Quantum free energy of a double well coupled linearly to an oscillator at T = 1

With ħ and Boltzmann's constant 1, H = (p_x² + p_y²)/2 + V on the whole plane, and V = −3x² + 2(−(1/2)x + y)² + x⁴. Bound F = −T ln Z, where Z = tr e^(−H/T).

Bounds are rounded outwards (lower ones down, upper ones up), and the gaps between them come from the printed numbers, unless stated otherwise.

Expanded, V = x⁴ − (5/2)x² − 2xy + 2y².

Take a Gaussian state centred at 0 with covariances [7/11, 3/11; 3/11, 5/11] in position and [6/5, −1/5; −1/5, 7/5] in momentum. By Wick, ⟨x⁴⟩ = 147/121, ⟨x²⟩ = 7/11, ⟨xy⟩ = 3/11 and ⟨y²⟩ = 5/11, so ⟨H⟩ = 13/10 + 147/121 − 35/22 − 6/11 + 10/11 = 779/605. The covariances' product has eigenvalues (n + ½)² = (71 − √777)/110, (71 + √777)/110, and those Bose occupations give the entropy S = Σ[(n + 1)ln(n + 1) − n ln n] ≈ 1.2908. Any state has ⟨H⟩ − TS ≥ F (Gibbs–Bogoliubov), so F ≤ −0.0031.

Oscillator states |n,m⟩ of frequencies 4/3 and 2 have ⟨H⟩ = (27/32)n² − (35/96)n + 2m + 157/192, whose lowest values are 0.818, 1.297, 2.818, 3.297, 3.464, 4.818. By Peierls's inequality their Boltzmann factors sum to at most Z, so all those with n, m ≤ 17 together give F ≤ 0.1466.

From below, V = (5/6)x² − 2xy + 2y² − 25/9 + P with P = (x² − 5/3)² ≥ 0. Dropping P lowers every level, and leaves a harmonic well with floor −25/9, Hessian [5/3, −2; −2, 4] and ω² = (17 − √193)/6, (17 + √193)/6. The floor plus Σ T ln(2 sinh(ω/2T)), about −2.7778 − 0.3075 + 1.0254, gives F ≥ −2.0599.

Golden–Thompson, tr e^(A+B) ≤ tr e^A e^B, puts F above its classical value: Z ≤ (T/2π) ∫e^(−V/T). The first factor is 0.15915, and interval arithmetic puts the integral at most 19.255, so F ≥ −1.1199.

Jensen's inequality for paths about their centroid (Feynman–Hibbs) smears V with variance 1/(12T) = 1/12 into x⁴ − 2x² − 2xy + 2y² − 1/48. The same formula then bounds Z from below, with an integral of at least 10.964, so F ≤ −0.5567.

Another split, picked for its gap in a larger basis, is V = (9/2)x² − 2xy + 2y² − 49/4 + P with P = (x² − 7/2)². Now keep P, and let Π project on the harmonic well's states of few quanta. The levels of ΠHΠ bound F from above. Replacing P by the smaller PΠ(ΠPΠ)⁻¹ΠP (Bazley–Fox) bounds it from below, and changes only finitely many harmonic levels, so the rest sum exactly. Gaps are relative to the estimated mean energy above V's minimum, Δ ≈ 3.04.
quanta | states | F ≥ | F ≤ | gap/Δ | time
1 | 3 | −6.656 | 0.855 | 247% | <0.01 s
2 | 6 | −4.898 | 0.237 | 169% | <0.01 s
4 | 15 | −1.744 | −0.422 | 43% | <0.01 s
6 | 28 | −0.667 | −0.586 | 2.7% | 0.01 s
8 | 45 | −0.6071 | −0.6003 | 0.22% | 0.02 s
12 | 91 | −0.60432 | −0.60419 | 0.0043% | 0.04 s
16 | 153 | −0.6042913 | −0.6042881 | 0.00011% | 0.08 s
22 | 276 | −0.6042908 | −0.6042907 | 3.3×10⁻⁶% | 0.3 s
With 45 states the first levels lie in [0.1871, 0.1880], [0.465, 0.472], [1.905, 1.914], [2.284, 2.292], [3.037, 3.044], [3.47, 3.50]. With the first split, 45 states would leave an unrounded gap of 6.1% of Δ. That split's harmonic bound beats the first row's lower bound.

These are the bounds on F over a range of temperatures, with each simple method's parameters chosen anew.
T | harmonic: F ≥ | classical: F ≥ | 276 states | Gaussian: F ≤ | Peierls: F ≤ | Hibbs: F ≤
2 | −4.325 | −2.770 | [−2.496, −2.495] | −1.797 | −1.667 | −2.485
1 | −2.060 | −1.120 | [−0.605, −0.604] | −0.003 | 0.147 | −0.556
1/2 | −1.355 | −0.965 | [−0.056, −0.055] | 0.368 | 0.407 | 0.154
1/4 | −1.139 | −1.253 | [0.116, 0.117] | 0.384 | 0.417 | 0.757